How few T2′ squares a good lower bound needs

Example 1: the anion CH₄NS⁻ (SMILES N[CH-]S), in 6-31G

The anion CH₄NS⁻ (SMILES N[CH-]S). Its nuclei are fixed at these points, in Å:
N −0.015 −0.25 1.661
C 0.274 0.667 0.579
S −0.111 −0.101 −1.102
H4 0.575 −1.075 1.564
H5 −0.985 −0.583 1.727
H6 −0.524 1.449 0.627
H7 1.16 −0.43 −1.386
We keep 20 electrons in 32 localized RHF/6-31G orbitals, and freeze 14 core electrons. Filled in Hartree–Fock: 1 = sp(N), 2 = σ(N–C), 3 = σ(N–H4), 4 = σ(N–H5), 5 = sp(C), 6 = σ(C–S), 7 = σ(C–H6), 8 = sp(S), 9 = p(S), 10 = σ(S–H7). Empty: 11 = σ*(N–C), 12 = σ*(N–H4), 13 = σ*(N–H5), 14 = σ*(C–S), 15 = σ*(C–H6), 16 = σ*(S–H7). Outer (empty, and beyond the valence shells): 17–20 = s, px, py, pz on N; 21–24 = s, px, py, pz on C; 25–28 = s, px, py, pz on S; 29 = s on H4; 30 = s on H5; 31 = s on H6; 32 = s on H7.

H is the Hamiltonian in these orbitals, defined by its integrals rounded to doubles, and E₀ is its lowest singlet energy, in this finite basis and not the continuum. Energies are in millihartree, measured from the Hartree–Fock energy, rounded to −491.96750 hartree. Hartree–Fock means the solution that our iterations reach, which need not be the lowest. Bounds are proved, rounding errors included, and other numbers are only computed. The bounds are rounded outwards, and the windows between them come from the printed numbers, as do percentages. A solve can stop short of its optimum, usually by under 0.1 millihartree, so two solves of the same program can differ slightly.

A lower bound L comes from a semidefinite program that writes H − L as a sum of squares, plus terms that vanish at this electron number and spin. The P, Q and G conditions supply the squares O†O in which O is a sum of terms a_p a_q (P), of terms a†_p a†_q (Q), or of terms a†_p a_q and a constant (G). The T2′ condition supplies (C + u)†(C + u) + (C + v)(C + v)†, whose three-body parts cancel. Here C is a sum of cubic terms a†_p a_q a_r, and u and v are sums of single annihilators. We use the doublet part of T2′, in which C has spin ½ and is a sum of terms E_pq a_r, where E_pq = a†_p↑ a_q↑ + a†_p↓ a_q↓. The dual program minimizes the energy over one- and two-electron density matrices that give the vanishing terms a zero mean and no allowed square a negative one. No real state need have these relaxed density matrices. A square's mean is a quadratic form in its coefficients, so each condition says that this form's matrix has no negative eigenvalue. To write it, we normal-order the terms with respect to Hartree–Fock, and count distinct products of spin-orbital operators as orthonormal.

An upper bound comes from a trial state, for which we try two or more choices of orbitals and starting point, suggested by a rough solve with T2′, and keep the most promising. Apart from the bound, we compute the state's second-order perturbation correction, from a random sample of its terms if there are too many to sum.

A selected-CI trial state of about 1 million determinants in localized orbitals gives E₀ ≤ −284.3, and second-order perturbation theory would lower its energy by 6.6. P, Q and G give E₀ ≥ −395.4, so the window between the bounds is 111.1 wide.

With T2′ in full, E₀ ≥ −294.2, a window of 9.9. The certificate isn't unique, since a conserved quantity such as N̂ times an annihilator can be moved between C and u and v. We move all of those out of C, which makes its coefficients traceless. We count a doublet of squares as one, and call the sum of its squared coefficients its weight. The certificate then has 33 orthogonal T2′ squares that weigh over 1 millihartree, and their weights are 3200, 2600, 2100, 2100, 2000, 1900, 1900, 1800, 1800, 1700, 1700, 1500, 1500, 1500, 1300, 1100, 1000, 990, 980, 920, 840, 810, 720, 620, 610, 470, 420, 400, 300, 260, 180, 100 and 1.5. That count can be set by how many squares our solver starts with (one for each orbital and four more), and need not be what the optimum requires.

A solver that stores the squares themselves pays for each one, so we now limit their number, and leave P, Q and G unlimited. The problem is no longer convex, so these bounds are proved but may not be the best at each rank. Each new square starts from a lowest eigenvector of the whole T2′ matrix at the present relaxed density matrices, and then all the squares are optimized again. We try the ranks 1 to 6, 8, 10 and 13, and stop early if we have 98.5% of the gain of T2′ in full. Eigenvalues are in thousandths. We rotate the squares among themselves so that their u and v are concentrated on few orbitals, and show their largest coefficients, in √hartree, for annihilators of spin up and with the doublet's whole weight. We show them up to rank 6, and at the last rank. E(p,q) is E_pq.

Rank 1. The lowest eigenvalues beforehand are −44.0, −43.0, −40.2, −39.8 and −37.7.
Square 1 weighs 8100: v = −0.03 a7 − 0.03 a5 + …, u = 0.08 a11 + 0.05 a14 + 0.03 a16 + …, C = 0.53 E(8,8) a8 + 0.42 E(7,7) a7 + 0.32 E(10,16) a10 + …
This gives E₀ ≥ −366.5, a window of 82.2, and gains 28.9.

Rank 2. The lowest eigenvalues beforehand are −29.5, −27.9, −27.3, −26.8 and −26.1.
Square 1 weighs 8100: v = −0.04 a7 + …, u = 0.07 a11 + 0.03 a16 − 0.03 a13 − 0.02 a12 + …, C = 0.56 E(8,8) a8 + 0.43 E(7,7) a7 + 0.32 E(10,16) a10 + …
Square 2 weighs 2900 and is led by σ(C–S): v = 0.71 a6 + 0.18 a5 + …, u = −0.40 a14 − 0.40 a11 + …, C = 0.11 E(2,2) a11 + 0.11 E(11,2) a21 − 0.09 E(2,11) a2 + …
This gives E₀ ≥ −352.1, a window of 67.8, and gains 14.4.

Rank 3. The lowest eigenvalues beforehand are −24.0, −23.7, −22.1, −19.9 and −17.9.
Square 1 weighs 8000: v = 0.05 a7 + …, u = −0.04 a16 − 0.03 a11 + 0.03 a13 + 0.02 a12 + …, C = −0.57 E(8,8) a8 − 0.44 E(7,7) a7 − 0.32 E(10,16) a10 + …
Square 2 weighs 2700 and is led by σ(C–S): v = 0.72 a6 + 0.19 a5 + …, u = −0.50 a14 − 0.22 a28 − 0.16 a11 + …, C = 0.10 E(8,8) a8 − 0.09 E(15,7) a31 − 0.09 E(10,10) a16 + …
Square 3 weighs 2500 and is led by σ(N–C): v = 0.92 a2 + …, u = −0.70 a11 + …, C = 0.08 E(20,1) a20 − 0.08 E(11,11) a2 − 0.07 E(2,2) a2 + …
This gives E₀ ≥ −338.9, a window of 54.6, and gains 13.2.

Rank 4. The lowest eigenvalues beforehand are −19.7, −17.5, −15.0, −14.2 and −14.1.
Square 1 weighs 7800: v = 0.03 a5 − 0.02 a7 + …, u = 0.04 a11 + 0.03 a16 + …, C = 0.50 E(8,8) a8 + 0.33 E(10,16) a10 − 0.30 E(9,9) a9 + …
Square 2 weighs 2800 and is led by σ(C–S): v = 0.75 a6 + 0.16 a5 + …, u = −0.45 a14 − 0.28 a28 − 0.18 a21 + …, C = −0.10 E(10,10) a16 − 0.10 E(20,1) a17 + 0.09 E(3,3) a29 + …
Square 3 weighs 2700 and is led by σ(N–C): v = 0.97 a2 + …, u = 0.51 a18 − 0.33 a30 − 0.32 a11 − 0.30 a13 + …, C = 0.07 E(4,4) a30 − 0.07 E(2,2) a2 − 0.07 E(11,11) a2 + …
Square 4 weighs 2400 and is led by σ(C–H6): v = 0.79 a7 + 0.18 a5 + …, u = 0.65 a11 + 0.24 a18 − 0.20 a13 + …, C = 0.11 E(31,15) a31 − 0.10 E(31,7) a31 + 0.09 E(15,15) a31 + …
This gives E₀ ≥ −331.0, a window of 46.7, and gains 7.9.

Rank 5. The lowest eigenvalues beforehand are −16.2, −15.1, −12.6, −11.4 and −11.2.
Square 1 weighs 7600: v = 0.04 a5 − 0.03 a3 + …, u = 0.04 a16 + 0.03 a11 − 0.03 a12 + …, C = 0.49 E(8,8) a8 + 0.33 E(10,16) a10 − 0.32 E(9,9) a9 + …
Square 2 weighs 2900 and is led by σ(N–H5): v = 0.96 a4 + …, u = −0.44 a30 + 0.44 a18 − 0.41 a13 + 0.36 a23 + …, C = 0.12 E(30,13) a30 + 0.11 E(4,4) a30 + 0.10 E(13,13) a30 + …
Square 3 weighs 2800 and is led by σ(N–C): v = 1.00 a2 + …, u = −0.44 a23 + 0.31 a18 + 0.28 a24 − 0.28 a20 + …, C = 0.09 E(20,1) a17 − 0.08 E(3,3) a17 − 0.08 E(2,2) a2 + …
Square 4 weighs 2300 and is led by σ(C–S): v = 0.77 a6 + 0.16 a5 + …, u = −0.45 a14 − 0.30 a28 + …, C = −0.09 E(10,10) a16 − 0.09 E(5,5) a14 + 0.08 E(24,5) a22 + …
Square 5 weighs 2300 and is led by σ(C–H6): v = 0.83 a7 + …, u = 0.75 a11 + …, C = 0.10 E(31,15) a31 − 0.09 E(31,7) a31 − 0.08 E(15,15) a7 + …
This gives E₀ ≥ −324.4, a window of 40.1, and gains 6.6.

Rank 6. The lowest eigenvalues beforehand are −14.3, −13.6, −11.1, −10.3 and −9.8.
Square 1 weighs 7100: v = 0.05 a5 − 0.04 a3 + …, u = 0.05 a16 + 0.03 a11 − 0.03 a12 + …, C = −0.34 E(9,9) a9 − 0.33 E(3,12) a3 + 0.31 E(10,16) a10 + …
Square 2 weighs 2900 and is led by σ(N–C): v = 1.01 a2 + …, u = −0.43 a20 − 0.38 a23 + 0.34 a17 + 0.32 a18 + …, C = 0.09 E(20,1) a17 − 0.08 E(2,2) a2 − 0.08 E(3,3) a17 + …
Square 3 weighs 2900 and is led by σ(N–H5): v = 0.97 a4 + 0.21 a3 + …, u = −0.50 a30 + 0.50 a18 − 0.39 a13 + …, C = 0.12 E(30,13) a30 + 0.11 E(4,4) a30 + 0.10 E(13,13) a30 + …
Square 4 weighs 2400 and is led by σ(C–S): v = 0.82 a6 + …, u = −0.42 a23 + 0.41 a24 − 0.29 a14 − 0.22 a28 + …, C = −0.08 E(5,5) a14 − 0.08 E(10,10) a16 + 0.08 E(24,5) a22 + …
Square 5 weighs 2200 and is led by σ(C–H6): v = 0.84 a7 + …, u = 0.73 a11 + …, C = −0.10 E(31,7) a31 + 0.09 E(31,15) a31 − 0.09 E(15,15) a7 + …
Square 6 weighs 2100 and is led by sp(S): v = 0.87 a8 + 0.32 a10 + …, u = 0.35 a14 − 0.30 a23 − 0.27 a17 + …, C = 0.07 E(9,9) a9 − 0.06 E(10,8) a10 + 0.06 E(21,5) a22 + …
This gives E₀ ≥ −318.7, a window of 34.4, and gains 5.7.

Rank 8. The lowest eigenvalues beforehand are −11.8, −11.4, −9.1, −8.1 and −7.7.
This gives E₀ ≥ −310.8, a window of 26.5, and gains 7.9.

Rank 10. The lowest eigenvalues beforehand are −7.2, −6.8, −5.6, −4.8 and −4.6.
This gives E₀ ≥ −305.2, a window of 20.9, and gains 5.6.

Rank 13. The lowest eigenvalues beforehand are −4.2, −3.7, −3.1, −3.0 and −2.8.
Square 1 weighs 4400: v = 0.04 a2 + …, u = 0.03 a16 − 0.02 a15 + 0.02 a32 + …, C = 0.28 E(29,29) a3 + 0.26 E(15,7) a31 − 0.25 E(29,12) a12 + …
Square 2 weighs 3500 and is led by outer s(N): v = 0.89 a2 + 0.33 a1 − 0.30 a8 + …, u = 1.23 a17 − 0.51 a20 + …, C = −0.10 E(29,29) a12 − 0.09 E(29,12) a12 − 0.09 E(29,12) a29 + …
Square 3 weighs 3000 and is led by σ(N–H5): v = 1.03 a4 + …, u = 0.93 a18 − 0.45 a30 − 0.24 a13 + …, C = 0.17 E(30,13) a30 + 0.13 E(30,30) a13 − 0.11 E(30,30) a4 + …
Square 4 weighs 3000 and is led by outer s(C): v = 0.64 a6 − 0.39 a9 + 0.31 a10 + 0.30 a8 + …, u = 1.25 a21 + …, C = 0.04 E(8,8) a14 − 0.04 E(5,5) a5 − 0.04 E(6,14) a14 + …
Square 5 weighs 2900 and is led by σ(N–H4): v = 1.01 a3 + 0.24 a2 + …, u = 0.95 a19 − 0.30 a29 + …, C = 0.17 E(29,29) a12 + 0.17 E(29,12) a29 − 0.11 E(29,3) a29 + …
Square 6 weighs 2100 and is led by outer pz(C): v = −0.57 a6 − 0.42 a9 + …, u = 1.02 a24 + …, C = 0.07 E(14,14) a14 + 0.06 E(5,5) a14 − 0.06 E(8,8) a14 + …
Square 7 weighs 2100 and is led by σ(C–H6): v = 0.82 a7 + 0.24 a6 + …, u = −0.56 a23 − 0.46 a31 − 0.46 a15 + …, C = 0.18 E(31,15) a31 + 0.10 E(31,15) a15 + 0.09 E(31,31) a15 + …
Square 8 weighs 1900 and is led by outer px(C): v = 0.43 a5 + 0.41 a7 + …, u = 0.89 a22 + 0.23 a23 + …, C = −0.13 E(5,5) a5 − 0.09 E(24,24) a5 − 0.09 E(22,22) a5 + …
Square 9 weighs 1800 and is led by outer pz(N): v = 0.54 a1 − 0.34 a2 + …, u = 0.82 a20 + …, C = −0.10 E(1,1) a1 − 0.08 E(19,19) a1 − 0.07 E(20,20) a1 + …
Square 10 weighs 1800 and is led by sp(S): v = 0.86 a8 + 0.24 a9 + …, u = −0.42 a23 + 0.36 a25 + 0.31 a28 + …, C = −0.09 E(8,8) a8 − 0.07 E(28,28) a8 − 0.06 E(26,26) a8 + …
Square 11 weighs 1700 and is led by σ(S–H7): v = 0.87 a10 + …, u = 0.51 a26 − 0.31 a23 − 0.27 a32 − 0.25 a16 + …, C = 0.14 E(32,16) a32 + 0.13 E(32,32) a16 − 0.12 E(16,10) a32 + …
Square 12 weighs 1200 and is led by σ*(N–C): v = 0.17 a2 + …, u = 0.76 a11 − 0.18 a23 + …, C = 0.07 E(2,2) a11 + 0.05 E(11,2) a2 + 0.05 E(11,11) a11 + …
Square 13 weighs 1100 and is led by outer pz(S): v = 0.13 a9 + …, u = 0.48 a28 + 0.45 a14 + 0.19 a27 + 0.11 a23 + …, C = 0.08 E(6,6) a14 + 0.08 E(8,8) a8 + 0.06 E(28,28) a8 + …
This gives E₀ ≥ −301.1, a window of 16.8, and gains 4.1.

Of the 101.2 that T2′ can gain, rank 1 gets 29%, rank 5 gets 70% and rank 13 gets 93%.

Example 2: thioformamide, in the valence orbitals of 6-31G

The definitions and methods carry over from above, with every symbol now referring to this example.

Thioformamide (CH₃NS, SMILES NC=S). Its nuclei are fixed at these points, in Å:
N 0.249 −1.518 0
C −0.502 −0.412 0
S 0.109 1.096 0
H4 1.252 −1.416 0
H5 −0.149 −2.441 0
H6 −1.575 −0.58 0
We keep 18 electrons in 15 localized RHF/6-31G valence orbitals, freeze 14 core electrons and leave out everything beyond the span of the intrinsic atomic orbitals (built on a minimal ANO-RCC basis). Filled in Hartree–Fock: 1 = σ(N–C), 2 = πz(N–C), 3 = σ(N–H4), 4 = σ(N–H5), 5 = σ(C–S), 6 = πz(C–S), 7 = σ(C–H6), 8 = s(S), 9 = p(S). Empty: 10 = σ*(N–C), 11 = πz*(N–C–S), 12 = σ*(N–H4), 13 = σ*(N–H5), 14 = σ*(C–S), 15 = σ*(C–H6).

Energies are in millihartree, measured from the Hartree–Fock energy, rounded to −491.50047 hartree.

A selected-CI trial state of about 1.8 million determinants in localized orbitals gives E₀ ≤ −160.5, and second-order perturbation theory would lower its energy by less than 0.01. P, Q and G give E₀ ≥ −207.3, so the window between the bounds is 46.8 wide.

With T2′ in full, E₀ ≥ −162.0, a window of 1.5. The certificate then has 16 orthogonal T2′ squares that weigh over 1 millihartree, and their weights are 2000, 1500, 1300, 1200, 1200, 1000, 910, 870, 850, 780, 730, 520, 490, 240, 240 and 5.2.

Rank 1. The lowest eigenvalues beforehand are −28.2, −26.6, −25.9, −24.4 and −22.8.
Square 1 weighs 2500 and is led by σ(N–C): v = 1.04 a1 + …, u = −0.92 a10 + …, C = −0.11 E(10,4) a13 − 0.10 E(1,1) a10 − 0.09 E(10,3) a12 + …
This gives E₀ ≥ −190.3, a window of 29.8, and gains 17.0.

Rank 2. The lowest eigenvalues beforehand are −22.2, −18.9, −18.4, −17.1 and −16.5.
Square 1 weighs 5800: v = 0.06 a7 − 0.05 a2 + …, u = 0.08 a11 + 0.08 a13 − 0.07 a12 + …, C = −0.52 E(7,7) a7 − 0.49 E(15,15) a7 + 0.40 E(3,3) a3 + …
Square 2 weighs 2500 and is led by σ(N–C): v = 1.01 a1 + …, u = −0.91 a10 + …, C = −0.15 E(7,7) a7 − 0.13 E(15,15) a7 + 0.12 E(4,4) a4 + …
This gives E₀ ≥ −178.5, a window of 18.0, and gains 11.8.

Rank 3. The lowest eigenvalues beforehand are −11.4, −10.3, −10.2, −10.0 and −9.7.
Square 1 weighs 4600: v = 0.07 a7 − 0.05 a3 − 0.04 a2 + 0.02 a4 + …, u = −0.06 a12 + …, C = −0.42 E(4,4) a4 − 0.40 E(12,12) a12 − 0.39 E(13,13) a4 + …
Square 2 weighs 2900: v = 0.24 a7 + 0.19 a5 + …, u = 0.41 a11 − 0.09 a15 + …, C = 0.28 E(7,7) a7 + 0.26 E(15,15) a7 − 0.25 E(5,14) a8 + …
Square 3 weighs 2400 and is led by σ(N–C): v = 0.97 a1 + …, u = −0.96 a10 + …, C = 0.10 E(13,13) a4 + 0.10 E(4,4) a4 − 0.09 E(15,15) a7 + …
This gives E₀ ≥ −173.5, a window of 13.0, and gains 5.0.

Rank 4. The lowest eigenvalues beforehand are −7.0, −6.9, −6.7, −6.5 and −6.3.
Square 1 weighs 4200: v = −0.06 a7 + 0.06 a5 + 0.03 a3 − 0.02 a6 + …, u = 0.09 a12 + …, C = 0.46 E(12,12) a12 + 0.45 E(4,4) a4 + 0.40 E(13,13) a4 + …
Square 2 weighs 2300 and is led by πz*(N–C–S): v = 0.24 a5 + 0.12 a2 + …, u = 0.50 a11 + …, C = 0.23 E(8,8) a8 + 0.22 E(15,15) a15 − 0.21 E(5,14) a8 + …
Square 3 weighs 2200 and is led by σ*(N–C): v = −0.80 a1 + …, u = 1.03 a10 + …, C = −0.09 E(13,12) a13 − 0.08 E(13,13) a4 − 0.08 E(4,4) a4 + …
Square 4 weighs 1800 and is led by σ*(C–S): v = −0.54 a1 − 0.53 a7 − 0.43 a5 + …, u = 0.80 a14 + …, C = 0.14 E(8,8) a8 − 0.10 E(15,15) a15 − 0.08 E(8,8) a5 + …
This gives E₀ ≥ −170.1, a window of 9.6, and gains 3.4.

Rank 5. The lowest eigenvalues beforehand are −5.5, −5.1, −4.8, −4.6 and −4.3.
Square 1 weighs 3500: v = 0.04 a7 + 0.02 a6 − 0.02 a5 + …, u = 0.04 a15 + 0.02 a13 + …, C = −0.52 E(4,4) a4 − 0.48 E(7,7) a7 − 0.48 E(15,15) a7 + …
Square 2 weighs 2100 and is led by σ*(N–C): v = −0.83 a3 + …, u = 1.05 a10 + …, C = 0.09 E(1,1) a10 + 0.07 E(3,3) a1 + 0.07 E(12,12) a3 + …
Square 3 weighs 2100 and is led by πz*(N–C–S): v = 0.26 a2 + 0.18 a6 + …, u = 0.49 a11 + …, C = −0.32 E(4,4) a4 − 0.27 E(5,14) a8 + 0.23 E(8,8) a8 + …
Square 4 weighs 2100 and is led by σ(N–C): v = 1.02 a1 + …, u = 0.86 a12 + …, C = −0.09 E(4,4) a10 − 0.08 E(13,13) a10 + 0.07 E(12,3) a3 + …
Square 5 weighs 1700 and is led by σ*(C–S): v = −0.81 a5 − 0.18 a7 + …, u = 0.81 a14 + …, C = 0.16 E(8,8) a8 − 0.09 E(8,8) a5 − 0.08 E(5,14) a8 + …
This gives E₀ ≥ −167.3, a window of 6.8, and gains 2.8.

Rank 6. The lowest eigenvalues beforehand are −3.9, −3.5, −3.1, −3.0 and −2.5.
Square 1 weighs 2700: v = 0.03 a7 − 0.03 a5 − 0.03 a2 + …, u = 0.09 a13 − 0.03 a14 + …, C = −0.59 E(4,4) a4 − 0.42 E(13,13) a4 − 0.22 E(13,13) a13 + …
Square 2 weighs 2100 and is led by σ*(N–C): v = −0.83 a3 + …, u = 1.05 a10 + …, C = 0.09 E(1,1) a10 + 0.07 E(12,12) a3 + 0.07 E(3,3) a1 + …
Square 3 weighs 2100 and is led by σ(N–C): v = 1.01 a1 + 0.22 a3 + …, u = 0.87 a12 + …, C = −0.07 E(4,4) a10 − 0.07 E(13,13) a10 + 0.07 E(12,3) a3 + …
Square 4 weighs 1800 and is led by σ*(C–H6): v = −0.75 a7 + …, u = 0.99 a15 + …, C = −0.12 E(15,7) a15 + 0.11 E(7,7) a15 − 0.08 E(7,15) a7 + …
Square 5 weighs 1600 and is led by σ*(C–S): v = −0.82 a5 + …, u = 0.83 a14 + …, C = 0.16 E(8,8) a8 − 0.09 E(5,14) a8 − 0.08 E(8,8) a5 + …
Square 6 weighs 1600 and is led by πz*(N–C–S): v = 0.29 a2 + 0.20 a6 + …, u = 0.51 a11 + …, C = −0.27 E(5,14) a8 − 0.25 E(4,4) a4 + 0.21 E(8,8) a8 + …
This gives E₀ ≥ −165.2, a window of 4.7, and gains 2.1.

Rank 8. The lowest eigenvalues beforehand are −2.8, −2.1, −1.8, −1.5 and −1.4.
This gives E₀ ≥ −163.2, a window of 2.7, and gains 2.0.

Rank 10. The lowest eigenvalues beforehand are −1.0, −1.0, −0.8, −0.7 and −0.7.
Square 1 weighs 2000 and is led by σ(N–C): v = 1.06 a1 + …, u = 0.59 a12 + 0.49 a13 + …, C = −0.07 E(3,3) a10 − 0.07 E(4,4) a10 − 0.07 E(12,12) a10 + …
Square 2 weighs 1900 and is led by σ(N–H4): v = 0.92 a3 + …, u = −0.75 a13 + 0.60 a12 + …, C = −0.08 E(12,12) a3 − 0.08 E(4,4) a13 − 0.07 E(3,12) a12 + …
Square 3 weighs 1700 and is led by σ(C–S): v = 0.87 a5 + 0.24 a8 + …, u = −0.80 a14 + …, C = −0.14 E(8,8) a8 + 0.09 E(8,8) a5 + 0.09 E(8,5) a5 + …
Square 4 weighs 1400 and is led by σ*(N–C): u = 1.05 a10 + …, C = 0.09 E(1,1) a10 + 0.07 E(3,3) a1 + 0.07 E(4,4) a1 + …
Square 5 weighs 1300 and is led by σ*(C–H6): v = 0.21 a8 + …, u = 1.03 a15 + …, C = 0.12 E(7,7) a15 + 0.07 E(15,7) a7 − 0.07 E(15,7) a15 + …
Square 6 weighs 1300 and is led by σ(N–H5): v = 1.02 a4 + …, u = −0.22 a12 + …, C = −0.12 E(13,13) a4 + 0.07 E(13,13) a13 − 0.07 E(4,13) a13 + …
Square 7 weighs 1100 and is led by σ(C–H6): v = 0.91 a7 + …, u = −0.27 a12 − 0.21 a13 + …, C = −0.13 E(15,15) a7 − 0.09 E(7,7) a7 − 0.06 E(7,15) a15 + …
Square 8 weighs 880 and is led by πz*(N–C–S): v = 0.20 a8 + …, u = 0.47 a11 + …, C = −0.24 E(5,14) a8 + 0.16 E(8,8) a8 + 0.13 E(8,8) a6 + …
Square 9 weighs 850 and is led by πz(N–C): v = 0.55 a2 + 0.24 a6 + …, C = −0.14 E(3,3) a11 − 0.14 E(12,12) a11 − 0.14 E(12,12) a2 + …
Square 10 weighs 830 and is led by πz(C–S): v = 0.32 a6 + …, C = 0.21 E(8,11) a8 − 0.19 E(14,14) a11 − 0.17 E(9,9) a11 + …
This gives E₀ ≥ −162.6, a window of 2.1, and gains 0.6.

Of the 45.3 that T2′ can gain, rank 1 gets 38%, rank 3 gets 75% and rank 6 gets 93%.